A Landau-level droplet of six spin-polarized fermions at L = 49 with Coulomb repulsion: bounds from smaller clusters

Six spin-polarized fermions in the plane are restricted to one Landau level, with orbitals of angular momentum 0, 1, 2, … and total angular momentum L = 49, which leaves 1,945 states. A pair of relative angular momentum m (odd) has the energy V_m = (2m − 1)!!/(2m)!!, which is 1/r in the lowest level, scaled. Bound the least interaction energy E.

Bounds are rounded outwards (lower ones down, upper ones up), the certificate's constant down, and the first term of each S(x) up. Gaps come from the printed numbers.

The energy is Σ V_m n_m, where n_m ≥ 0 is the mean number of pairs with that m, so conditions on the n_m bound it from below. The m of the 15 pairs sum to 6/2 times the part of L that isn't in the centre of mass, so Σ m n_m ≤ 6·49/2 = 147, a mean m ≤ 49/5. The optimum, on the convex hull of V_m, is n₉ = 9 and n₁₁ = 6, with V₉ ≈ 0.1855 and V₁₁ ≈ 0.1682, so E ≥ 9·0.1855 + 6·0.1682 → 2.67.

The guiding-centre structure factor at wave number √x is a mean square. Averaged over directions, that says S(x) = 3 exp(x/2) + Σ n_m L_m(x) ≥ 0, with Laguerre's L_m. With the first term rounded up, that optimum has S(0.4) ≈ 3.67 + 9·(−0.492) + 6·(−0.445) ≈ −3.4. Imposing it at 19 points up to x = 5 gives 2.99, at n₅ ≈ 8.35, n₁₅ ≈ 3.87 and n₁₇ ≈ 2.77 (rounded afterwards). The rounded certificate is V_m ≥ 0.3312 − 0.0109 m + 0.103 L_m(0.4) for m = 1, 3, …, 49, so E ≥ 15·0.3312 − 0.0109·147 − 0.103·3.67 ≥ 2.98. The unrounded certificate, which isn't printed, proves the stronger 2.99.

Clusters give another bound. Let e_k(M) be the least energy of k particles with angular momentum M. Any k of the six have the same energy per pair as the whole, and a mean internal M ≤ 49(k − 1)/5, so the lower convex hull of e_k over all M ≤ 49 bounds that energy. Only M near the mean are listed, but the hull also takes in the others, bounded by diagonalization or by the hull for k − 1.
k = 3, mean M ≤ 98/5: for M = 15 to 24, e₃ ≥ 0.6234, 0.6234, 0.6117, 0.5682, 0.5682, 0.5597, 0.5255, 0.5255, 0.5188, 0.4912. The hull rests on M = 18 and 21, so E ≥ (15/3)·[(7/15)·0.5682 + (8/15)·0.5255] ≥ 2.72.
k = 4, mean M ≤ 147/5: for M = 25 to 34, e₄ ≥ 1.2838, 1.219, 1.219, 1.2018, 1.1857, 1.1322, 1.1322, 1.1183, 1.1052, 1.0617. The hull rests on M = 26 and 30, so E ≥ (15/6)·[(3/20)·1.219 + (17/20)·1.1322] ≥ 2.86.

From above, the best single configuration, in the orbitals 1, 2, 10, 11, 12, 13, has n₁, n₃, …, n₁₅ ≈ 1.10, 3.37, 1.22, 1.54, 1.95, 1.80, 0.72, 0.44 and, from all its unrounded n_m, E ≤ 3.42. Diagonalization gives 0.04, 3.08, 2.59, 1.76, 1.39, 1.25, 1.14, 0.97 and E ≤ 3.13.
bound | largest matrix | E ≥ | gap/3.13 | time
pairs | 1 | 2.67 | 15% | –
pairs and S(x) | 1 | 2.99 | 4.5% | 30 ms
k = 3 | 48 | 2.72 | 13% | 20 ms
k = 4 | 441 | 2.86 | 8.6% | 0.3 s

For L = 46 to 51, the best of these methods, rerun at each L (reaching k = 5, 5, 5, 4, 4 and 4, with clusters capped at 1,600 states), put E in [3.10, 3.23], [3.06, 3.21], [3.03, 3.17], [2.99, 3.13], [2.95, 3.07], [2.92, 3.05].